Casimir bounds for a Heisenberg magnet in a field on the infinite square–octagon lattice

Site i has spin sᵢ and spin vector Sᵢ (ħ = 1), for which its name also stands. Letters name the sites of a cell, subscripts give the cell's coordinates, and H is the sum of h over all translations. Enclose the ground-state energy per cell, e₀, for
  h = a₀₀·b₀₀ + b₀₀·c₀₀ + c₀₀·d₀₀ + a₀₀·d₀₀ + a₁₀·c₀₀ + b₀₁·d₀₀ − 6(a₀₀ᶻ + b₀₀ᶻ + c₀₀ᶻ + d₀₀ᶻ), with all spins 3/2

Bounds are rounded outwards (lower ones down, upper ones up). Percentages come from the rounded numbers as printed.

Giving each term its own lowest eigenvalue, e₀ ≥ −117/2. Larger blocks can do better, and the addition of angular momenta solves some of them. Translates of a term count as the same term.

Two groups of sites whose spins add up to p and q have, at total spin S, a scalar product of at least [S(S+1) − p(p+1) − q(q+1)]/2. When a block's field μ equals one of its allowed values of S, S(S+1)/2 − μS is least there. Allowing single bonds to take shares of the field, write h as the sum of the left sides in
  a₁₀·c₀₀ − 2(c₀₀ + a₁₀)ᶻ ≥ (6 − 2·(15/4))/2 − 4 = −19/4
  a₀₀·b₀₀ − 2(a₀₀ + b₀₀)ᶻ ≥ −19/4
  a₀₀·d₀₀ − 2(a₀₀ + d₀₀)ᶻ ≥ −19/4
  b₀₁·d₀₀ − 2(d₀₀ + b₀₁)ᶻ ≥ −19/4
  b₀₀·c₀₀ − 2(b₀₀ + c₀₀)ᶻ ≥ −19/4
  c₀₀·d₀₀ − 2(c₀₀ + d₀₀)ᶻ ≥ −19/4
The shared terms add up: −1·2 − 1·2 − 1·2 = −6 for a₀₀ᶻ, c₀₀ᶻ, b₀₀ᶻ, d₀₀ᶻ. So e₀ ≥ −57/2 = −28.5. Allowing stars (a site with some of its neighbours) gains nothing.

Allowing bipartite blocks (two groups with every bond between them), write h as the sum of the left sides in
  a₁₀·c₀₀ − 2(c₀₀ + a₁₀)ᶻ ≥ −19/4
  b₀₁·d₀₀ − 2(d₀₀ + b₀₁)ᶻ ≥ −19/4
  (a₀₀ + c₀₀)·(b₀₀ + d₀₀) − 4(a₀₀ + b₀₀ + c₀₀ + d₀₀)ᶻ ≥ (20 − 2·12)/2 − 16 = −18
Here −1·2 − 1·4 = −6 for a₀₀ᶻ, c₀₀ᶻ, b₀₀ᶻ, d₀₀ᶻ. So e₀ ≥ −55/2 = −27.5.

For an upper bound, take the state, repeated under the translations (x, y) with x + y even, with
  b₁₂ + d₁₂ (spin 3) and d₁₁ + a₁₂ + c₁₂ (spin 9/2) coupled to spin 11/2 up, with scalar product −1/2 and ⟨d₁₁ᶻ⟩ = ⟨a₁₂ᶻ⟩ = ⟨c₁₂ᶻ⟩ = 97/78, ⟨b₁₂ᶻ⟩ = ⟨d₁₂ᶻ⟩ = 23/26
  a₀₀ᶻ = b₀₀ᶻ = c₀₀ᶻ = 3/2
In a group of sites at its largest spin p, Sᵢ acts as sᵢ/p times the group's spin, and an inner bond gives sᵢsⱼ. The moments follow from a rule: if spins p and q are coupled to total spin S with Sᶻ = S, the first has the mean z component [S(S+1) + p(p+1) − q(q+1)]/(2S + 2). A bond between separate factors of the state gives ⟨Sᵢᶻ⟩⟨Sⱼᶻ⟩. Two cells give e₀ ≤ [9/4 + (3/2)·(3/2) + (3/2)·(97/78) + (3/2)·(97/78) + (3/2)·(97/78) − 1/12 − 1/12 − 1/12 − 1/12 − 1/12 + (97/78)·(3/2) + (23/26)·(3/2) − 6·10]/2 = −919/39 ≤ −23.5641.

Hence −27.5 ≤ e₀ ≤ −23.5641, a gap of 17% of the trial energy's depth below the spectrum's mean (at 0).